Onsager's bound for 130 line charges in a round harmonic trap

130 classical line charges (or point vortices) move in a plane: 50 of kind A (charge q = 1, stiffness s = 1), 50 of kind B (charge q = 1, stiffness s = 2), 20 of kind C (charge q = 1, stiffness s = 4) and 10 of kind D (charge q = 1, stiffness s = 6). A pair at distance r has the energy −qq′ ln r, and the trap gives each particle qsρ²/2, where ρ is its distance from the centre. Enclose the lowest energy E₀.

Bounds are rounded outwards (lower ones down, upper ones up). Percentage gaps come from the printed bounds.

Onsager's idea is to smear each charge over a disc of radius a. By Newton's theorem that can only lower the repulsions, and it adds the self-energy q²(1/8 − ½ ln a). The result is a charged fluid, whose energy is convex in its density, so it can't lie below the fluid's equilibrium.

The fluid. A layer that encloses the charge y balances at ρ² = y/s, and adds (y/2)(1 − ln(y/s)) per unit charge, whose integral is y²(3/8 − ¼ ln(y/s)). Stiffer kinds lie inside, with empty gaps between them.
kind | y | ρ | energy
D | 0 to 10 | 0 to 1.291 | 24.73
C | 10 to 30 | 1.581 to 2.739 | −130.45
B | 30 to 80 | 3.873 to 6.325 | −3230.40
A | 80 to 130 | 8.944 to 11.402 | −9616.59
The total is −12952.71.

Smearing also raises a particle's trap energy by (1/4)qsa². The two costs are least at a² = q/s, when the disc has the fluid's density, and then total q²(3/8 − ½ ln a). The table uses the unrounded a.
kind | a | cost each | cost in all
A | 1 | 0.375 | 18.75
B | 0.7071 | 0.54829 | 27.41
C | 0.5 | 0.72157 | 14.43
D | 0.4082 | 0.82294 | 8.23
Subtracting 68.82 gives E₀ ≥ −13021.53.

The best of 156 numerical descents gives −13021.53 ≤ E₀ ≤ −13019.49. Its particles lie at these ρ:
kind | fluid | crystal | 2a | median distance to the nearest particle of any kind
A | 8.94–11.40 | 25 at 9.68–9.69, 25 at 10.73 | 2.00 | 1.66
B | 3.87–6.32 | 22 at 4.49–4.51, 28 at 5.72–5.73 | 1.41 | 1.27
C | 1.58–2.74 | 10 at 1.95–2.06, 10 at 2.40–2.42 | 1.00 | 0.81
D | 0.00–1.29 | 2 at 0.31, 8 at 0.89–1.02 | 0.82 | 0.69

Overlapping discs account for 11.3% of the gap (uncertified, from unrounded values): 50 AA pairs within 2.00, the closest at 1.66 (5.8%); 80 BB pairs within 1.41, the closest at 1.23 (1.2%); 20 CC pairs within 1.00, the closest at 0.79 (3.5%) and 15 DD pairs within 0.82, the closest at 0.62 (0.8%). The rest is the smeared crystal's energy above the fluid's. Relative to Σq² = 130, the gap is 1.6%. Other shapes, each at its best size, do no better:
smearing | lower bound | gap
hollow rings | −13027.81 | 6.4%
Gaussian clouds | −13024.04 | 3.5%
discs of one radius, 0.67 | −13027.53 | 6.2%